Cutting a C₁₃H₁₃ radical with one hexagon into fragments: lower bounds in the extended Hubbard model

The molecule is C₁₃H₁₃, with the SMILES [CH2]C(=C)c1cc(C=C)ccc1C=C. Its 13 carbons, numbered in that order, have one π orbital each, and the 13 bonds are 1–2–3, 4–5–6–7–8, 9–10–11–12–13, 2–4, 4–11 and 6–9. The Hamiltonian is H = −t Σ hᵢⱼ + U Σ nᵢ↑nᵢ↓ + V Σ (nᵢ − 1)(nⱼ − 1), where hᵢⱼ = Σσ (c†ᵢσ cⱼσ + h.c.) hops along a bond. Here t = 1, U = 8 and V = 1 on the bonds, so energies are in units of t.

We bound E₀, the lowest energy of this finite lattice model with 13 π electrons, using interacting pieces of at most six atoms.

Bounds are rounded outwards (lower ones down, upper ones up). Gaps and percentages come from the printed numbers.

From above, the best determinant found gives −3.605 and a matrix-product state of bond dimension 200 gives E₀ ≤ −4.702, with a hopping energy of −8.78. For a lower bound, put xᵢ = nᵢ − 1 and qᵢ = xᵢ²/2. Since Σxᵢ = 0, the on-site terms equal 8Σqᵢ. If H is cut into pieces, E₀ is at least the sum of their lowest eigenvalues, each taken over all electron numbers N and spins S (Anderson's bound).

Start with the stars (an atom and its neighbours). A piece that lies inside a larger one is dropped. Each term is shared equally among those of the nine pieces that contain it. Like pieces share a row.

piece | how many | N, S | energy ≥
−(h₁₂ + h₂₃) − (1/2)h₂₄ + 8(q₁ + q₃) + 4q₂ + 2q₄ + x₁x₂ + x₂x₃ + (1/2)x₂x₄ | 1 | 4, 1 | −1.1588
−(1/2)(h₂₄ + h₄₅ + h₄,₁₁) + 4q₂ + 2(q₄ + q₁₁) + (8/3)q₅ + (1/2)(x₂x₄ + x₄x₅ + x₄x₁₁) | 2 | 4, 1 | −0.8279
−(1/2)(h₄₅ + h₅₆) + 2(q₄ + q₆) + (8/3)q₅ + (1/2)(x₄x₅ + x₅x₆) | 1 | 3, 1/2 | −0.6529
−(1/2)(h₅₆ + h₆₇ + h₆₉) + (8/3)(q₅ + q₉) + 2q₆ + 4q₇ + (1/2)(x₅x₆ + x₆x₇ + x₆x₉) | 1 | 4, 1 | −0.7875
−(1/2)h₆₇ − h₇₈ + 2q₆ + 4q₇ + 8q₈ + (1/2)x₆x₇ + x₇x₈ | 2 | 3, 1/2 | −0.8185
−(1/2)(h₆₉ + h₉,₁₀) + 2q₆ + (8/3)(q₉ + q₁₀) + (1/2)(x₆x₉ + x₉x₁₀) | 2 | 3, 1/2 | −0.6168

So E₀ ≥ −1.1588 − 2×0.8279 − 0.6529 − 0.7875 − 2×0.8185 − 2×0.6168 = −7.1256. The pieces' ground states disagree: ⟨h₁₀,₁₁⟩ is 0.91 in {4, 10, 11, 12} but 1.15 in {9, 10, 11} (the symmetry-averaged trial state has 0.68), and ⟨q₄⟩ is 0.023 in {1, 2, 3, 4} but 0.128 in {2, 4, 5, 11} (the trial state has 0.058). Moving a little of a term to the piece where it contributes the higher energy raises the sum.

The next table tunes the shares, then adds a free-electron piece that spans the whole graph (its minimum is −Σ|one-electron levels|), and then lets overlapping pieces trade terms Sᵢ·Sⱼ, xᵢxⱼ and longer hops that cancel in the sum. A linking piece is a bond that those rings miss, with its neighbours if that makes at most six.

pieces | how many | atoms in each | equal | tuned | free piece | trades | gap/hopping energy | seconds
bonds | 13 | 2 | −13.527 | −13.001 | −11.286 | −11.286 | 75% | 2.1
stars | 9 | 3–4 | −7.126 | −5.494 | −5.494 | −5.464 | 8.7% | 4.4
connected triples | 17 | 3 | −8.293 | −6.665 | −6.665 | −6.618 | 22% | 6.8
hexagons with linking pieces | 4 | 5–6 | −5.989 | −5.121 | −5.121 | −5.024 | 3.7% | 20
connected sets of four | 25 | 4 | −7.969 | −5.411 | −5.411 | −5.279 | 6.6% | 31
bonds with all their neighbours | 9 | 4–6 | −7.041 | −5.171 | −5.171 | −5.069 | 4.2% | 24

For the hexagons with linking pieces, the three steps remove 67%, 0% and 8% of the equal shares' gap.

Here is a whole certificate on the hexagons with linking pieces, with the shares from the column “trades” rounded. One piece is left with no terms. A piece's slack is its mean in the trial state less its bound.

piece | copies | N, S | energy ≥ | slack
−(h₁₂ + h₂₃ + h₂₄) − 0.6h₄₅ − 0.51h₄,₁₁ + 8(q₁ + q₂ + q₃) + 7.82q₄ + 0.6q₅ + 0.25q₁₁ + x₁x₂ + x₂x₃ + x₂x₄ + 0.21x₄x₅ + 0.48x₄x₁₁ − 0.75x₅x₁₁ + 0.12S₄·S₅ + 0.13S₄·S₁₁ + 0.4S₅·S₁₁ | 1 | 4, 1 or 8, 1 | −1.519 | 0.091
−0.4h₄₅ + 0.02h₄,₁₁ − 0.49h₅₆ − 0.64h₆₉ − h₉,₁₀ − 0.53h₁₀,₁₁ − 0.07q₄ + 7.06q₅ + 1.61q₆ + 7.73q₉ + 7.48q₁₀ − 0.1q₁₁ + 0.79x₄x₅ + 0.56x₄x₁₀ + 0.08x₄x₁₁ + 1.12x₅x₆ + 0.53x₅x₉ + 0.75x₅x₁₁ + 0.24x₆x₉ + x₉x₁₀ + 0.21x₁₀x₁₁ − 0.12S₄·S₅ − 0.22S₄·S₁₀ − 0.1S₄·S₁₁ − 0.06S₅·S₆ − 0.28S₅·S₉ − 0.4S₅·S₁₁ − 0.16S₆·S₉ | 1 | 6, 0 | −1.249 | 0.123
−0.51h₄,₁₁ − 0.47h₁₀,₁₁ − (h₁₁,₁₂ + h₁₂,₁₃) + 0.25q₄ + 0.52q₁₀ + 7.85q₁₁ + 8(q₁₂ + q₁₃) − 0.56x₄x₁₀ + 0.44x₄x₁₁ + 0.79x₁₀x₁₁ + x₁₁x₁₂ + x₁₂x₁₃ + 0.22S₄·S₁₀ − 0.03S₄·S₁₁ | 1 | 5, 1/2 | −1.096 | 0.063
−0.51h₅₆ − (h₆₇ + h₇₈) − 0.36h₆₉ + 0.34q₅ + 6.39q₆ + 8(q₇ + q₈) + 0.27q₉ − 0.12x₅x₆ − 0.53x₅x₉ + x₆x₇ + x₇x₈ + 0.76x₆x₉ + 0.06S₅·S₆ + 0.28S₅·S₉ + 0.16S₆·S₉ | 1 | 3, 1/2 or 7, 1/2 | −1.169 | 0.053

So E₀ ≥ −1.519 − 1.249 − 1.096 − 1.169 = −5.033. The slacks add up to 0.330, which is this certificate's gap up to rounding, and 37% of that lies in the piece on {4, 5, 6, 9, 10, 11}. The best entry in the table of all the cuts gives −5.024 ≤ E₀ ≤ −4.702.